Ground-state phase diagram of the lattice gas on the lattice of corner-sharing octahedra

The infinite lattice of corner-sharing octahedra consists of the integer points (x, y, z) with exactly one odd coordinate, with metric R² = x² + y² + z². Each site has an occupation n = 0 or 1, and H = Σ V nᵢnⱼ + Σ W nᵢnⱼnₖ − Σ μ nᵢ, counting each pair once, with couplings labelled by symmetry class. W acts on every image of the right triangle (−1,0,0), (1,0,0), (0,1,0) (4 per site).

class | R² | example | pairs per site
1 | 2 | (1,0,0) to (0,1,0) | 4
2 | 4 | (0,1,0) to (2,1,0), ends share 2 class-1 neighbours | 2

Bound the ground-state energy per site, E₀, for all real V₁, V₂, W and μ.

With spatial averages θ = ⟨n⟩, P = ⟨nᵢnⱼ⟩ and T = ⟨nᵢnⱼnₖ⟩, the energy per site is E = −μθ + 4V₁P₁ + 2V₂P₂ + 4WT. An inequality that holds in every state of a small cluster can be averaged over all the cluster's symmetry images. That makes it a linear constraint on these moments in any configuration, periodic or not. Below, a, b, c, … are the values on a cluster's sites, in order, and brackets give the classes of their pairs.

On the pair a (0,1,0), b (2,1,0) [in class 2], L₁ = ⟨b(1−a)⟩ = θ − P₂ ≥ 0.
On the sites of L₁, L₂ = ⟨(1−a)(1−b)⟩ = 1 − 2θ + P₂ ≥ 0.
On (1,0,0), (0,1,0) [in class 1], L₃ = ⟨(1−a)(1−b)⟩ = 1 − 2θ + P₁ ≥ 0.
On the right triangle a (−1,0,0), b (1,0,0), c (0,1,0) [ac, bc in class 1; abc in T], ⟨ac(1−b) + bc(1−a)⟩ = 2P₁ − 2T, so L₄ = P₁ − T ≥ 0.
On the sites of L₄, L₅ = ⟨c(1−a)(1−b)⟩ = θ − 2P₁ + T ≥ 0.
On (1,0,0), (0,1,0), (2,1,0) [ab, ac in class 1; bc in 2], the integer N = b+c−a has ⟨N⟩ = θ and ⟨N²⟩ = 3θ − 4P₁ + 2P₂, so N(N−1) ≥ 0 gives L₆ = θ − 2P₁ + P₂ ≥ 0.
On (1,0,0), (0,1,0), (0,0,1) [all pairs in class 1], (a+b+c−1)(a+b+c−2) ≥ 0 gives L₇ = 1 − 3θ + 3P₁ ≥ 0.
On the square a (1,0,0), b (0,1,0), c (2,1,0), d (1,2,0) [ab, ac, bd, cd in 1; ad, bc in 2], N = a+b+c+d has ⟨N⟩ = 4θ and ⟨N²⟩ = 4θ + 8P₁ + 4P₂, so (N−1)(N−2) ≥ 0 gives L₈ = 1 − 4θ + 4P₁ + 2P₂ ≥ 0.
On the sites of L₈, N = a+b+c+d has ⟨N⟩ = 4θ and ⟨N²⟩ = 4θ + 8P₁ + 4P₂, so (N−2)(N−3) ≥ 0 gives L₉ = 3 − 8θ + 4P₁ + 2P₂ ≥ 0.
On a (0,−1,0), b (−1,0,0), c (1,0,0), d (0,1,0), e (0,0,1), add these lines, whose means follow the arrows:
  −(a + b + c + d) − 2e → −6θ
  ae + be + ce + de → 4P₁
  abc + abd + acd + bcd → 4T
Over 2⁵ states the least sum is −2, so L₁₀ = 1 − 3θ + 2P₁ + 2T ≥ 0.
On the regular octahedron a (0,0,−1), b (0,−1,0), c (−1,0,0), d (1,0,0), e (0,1,0), f (0,0,1), add:
  −4(a + b + c + d + e + f) → −24θ
  ab + ac + ad + ae + bc + bd + bf + ce + cf + de + df + ef → 12P₁
  abe + abf + acd + acf + adf + aef + bcd + bce + bde + bef + cde + cdf → 12T
Over 2⁶ states the least sum is −9, so L₁₁ = 3 − 8θ + 4P₁ + 4T ≥ 0.
On the sites of L₁₁, add:
  −10(a + b + c + d + e + f) → −60θ
  2(ab + ac + ad + ae + bc + bd + bf + ce + cf + de + df + ef) → 24P₁
  abe + abf + acd + acf + adf + aef + bcd + bce + bde + bef + cde + cdf → 12T
Over 2⁶ states the least sum is −28, so L₁₂ = 7 − 15θ + 6P₁ + 3T ≥ 0.
On the sites of L₁₁, add:
  −7(a + b + c + d + e + f) → −42θ
  2(ab + ac + ad + ae + bc + bd + bf + ce + cf + de + df + ef) → 24P₁
  abe + abf + acd + acf + adf + aef + bcd + bce + bde + bef + cde + cdf → 12T
Over 2⁶ states the least sum is −16, so L₁₃ = 8 − 21θ + 12P₁ + 6T ≥ 0.

These, with the obvious P₂ ≥ 0 and T ≥ 0, enclose a polytope with 19 vertices. As E is linear, its least value at a vertex bounds E₀ from below.

vertex | k with Lₖ = 0 | θ | P₁ | P₂ | T | E
I | 1, 2, 3, 4, 5, 6 | 1 | 1 | 1 | 1 | 4V₁ + 2V₂ + 4W − μ
II | 1, 3, 4, 7, 12, 13 | 2/3 | 1/3 | 2/3 | 1/3 | (4V₁ + 4V₂ + 4W − 2μ)/3
III | 1, 4, 7, 10 | 1/3 | 0 | 1/3 | 0 | (2V₂ − μ)/3
IV | 1, 4, 5, 6 | 0 | 0 | 0 | 0 | 0
V | 1, 3, 5, 12 | 5/6 | 2/3 | 5/6 | 1/2 | (16V₁ + 10V₂ + 12W − 5μ)/6
VI | 2, 3, 5, 12 | 5/6 | 2/3 | 2/3 | 1/2 | (16V₁ + 8V₂ + 12W − 5μ)/6
VII | 2, 5, 9, 11, 12, 13 | 2/3 | 5/12 | 1/3 | 1/6 | (5V₁ + 2V₂ + 2W − 2μ)/3
VIII | 3, 4, 7, 9, 12, 13 | 2/3 | 1/3 | 1/2 | 1/3 | (4V₁ + 3V₂ + 4W − 2μ)/3
IX | 2, 5, 6, 8, 9, 10, 11 | 1/2 | 1/4 | 0 | 0 | (2V₁ − μ)/2
X | 1, 7, 10, 11, 13 | 1/2 | 1/6 | 1/2 | 1/12 | (4V₁ + 6V₂ + 2W − 3μ)/6
XI | 4, 7, 8, 10 | 1/3 | 0 | 1/6 | 0 | (V₂ − μ)/3
XII | 1, 5, 11, 12, 13 | 2/3 | 5/12 | 2/3 | 1/6 | (5V₁ + 4V₂ + 2W − 2μ)/3
XIII | 2, 4, 6, 8, 9 | 1/2 | 1/4 | 0 | 1/4 | (2V₁ + 2W − μ)/2
XIV | 4, 7, 8, 9 | 1/2 | 1/6 | 1/6 | 1/6 | (4V₁ + 2V₂ + 4W − 3μ)/6
XV | 7, 8, 9, 10, 11, 13 | 1/2 | 1/6 | 1/6 | 1/12 | (4V₁ + 2V₂ + 2W − 3μ)/6
XVI | 2, 3, 4, 9 | 3/4 | 1/2 | 1/2 | 1/2 | (8V₁ + 4V₂ + 8W − 3μ)/4
XVII | 2, 3, 9, 12 | 3/4 | 1/2 | 1/2 | 5/12 | (24V₁ + 12V₂ + 20W − 9μ)/12
XVIII | 1, 5, 10, 11 | 1/2 | 1/4 | 1/2 | 0 | (2V₁ + 2V₂ − μ)/2
XIX | 4, 8 | 1/4 | 0 | 0 | 0 | −μ/4

Periodic structures realize these:
I: the full lattice.
II: vacancies only where y ≡ 1 mod 2 (3-site cell, space group P4/mmm).
III: particles only where x ≡ 1 mod 2 (3-site cell, space group P4/mmm).
IV: the empty lattice.
V: vacancies only where z ≡ 1 mod 4 (6-site cell, space group P4/mmm).
VI: vacancies only at (1,0,0), with periods (2,2,0), (2,0,2), (0,2,2) (6-site cell, space group I4/mmm).
VII: vacancies only at (1,0,0), (0,1,0), with periods (2,2,0), (2,0,2), (0,2,2) (6-site cell, space group Imma).
VIII: vacancies only where 2x + z ≡ 0 mod 4 (6-site cell, space group P4₂/mmc).
IX: particles only where x − y + z ≡ 1 mod 4 (6-site cell, space group R-3m).
X: particles only at (0,1,0), (0,0,1), (0,1,2), with periods (2,0,0), (0,2,0), (0,0,4) (6-site cell, space group Pmmm).
XI: particles only where 2x + z ≡ 0 mod 4 (6-site cell, space group P4₂/mmc).
XII: vacancies only at (0,1,0), (0,0,1), (0,2,1), (0,1,2), with periods (2,0,0), (0,4,0), (0,0,4) (12-site cell, space group P4/mmm).
XIII: particles only at (0,1,0), (1,2,0), (0,3,0), (0,0,1), (1,0,2), (0,0,3), with periods (2,2,2), (2,−2,2), (−2,2,2) (12-site cell, space group Im-3m).
XIV: particles only at (0,1,0), (1,2,0), (0,3,0), (0,0,1), (1,2,2), (0,0,3), with periods (2,0,2), (2,0,−2), (0,4,0) (12-site cell, space group P4₂/mcm).
XV: particles only at (0,1,0), (1,2,0), (0,0,1), (1,2,2), (0,3,2), (0,0,3), with periods (2,0,2), (2,0,−2), (0,4,0) (12-site cell, space group P4₂/nnm).
XVI: vacancies only at (2,1,0), (2,3,0), (0,0,1), (1,2,2), (3,2,2), (0,0,3), with periods (4,0,0), (0,4,0), (0,0,4) (24-site cell, space group Pm-3n).
XVII: vacancies only at (0,0,−1), (2,1,0), (0,3,0), (0,0,1), (1,2,2), (3,2,2), with periods (4,0,0), (2,4,0), (2,0,4) (24-site cell, space group I4/mcm).
XVIII: particles only at (1,0,0), (0,1,0), (2,1,0), (1,2,0), (0,0,1), (2,0,1), (0,2,1), (2,2,1), (1,0,2), (0,1,2), (2,1,2), (1,2,2), with periods (4,0,0), (0,4,0), (0,0,4) (24-site cell, space group Pm-3m).
XIX: particles only at (2,1,0), (2,3,0), (0,0,1), (1,2,2), (3,2,2), (0,0,3), with periods (4,0,0), (0,4,0), (0,0,4) (24-site cell, space group Pm-3n).

As all 19 are realized, the bound is always exact. A realized vertex is a ground state wherever no adjacent vertex (in brackets) is lower, for example:
XVII: 8V₁ + 4V₂ + 4W ≥ μ (VI), μ ≥ 4V₁ + 4V₂ + 12W (VII), μ ≥ 8V₁ + 4W (VIII), W ≥ 0 (XVI).
XVIII: μ ≥ 6V₁ + 2V₂ (III), μ ≥ 2V₁ + 2V₂ (IV), V₂ ≤ 0 (IX), W ≥ V₁ (X), 4V₁ + 2V₂ + 4W ≥ μ (XII).
XIX: μ ≥ 0 (IV), 4V₁ ≥ μ (IX), 4V₂ ≥ μ (XI), 4V₁ + 4W ≥ μ (XIII).

The last table starts from the box in which each moment has its own range, and admits the Lₖ by cluster size. It counts the region's vertices and those that a structure realizes. The searches whose results were kept took 0.5 s.

inequalities | vertices | realized | relative volume
none | 16 | 2 | 159
up to 2 sites | 12 | 2 | 33.2
up to 3 sites | 12 | 6 | 1.19
up to 4 sites | 15 | 11 | 1.11
up to 5 sites | 18 | 13 | 1.06
up to 6 sites | 19 | 19 | 1.00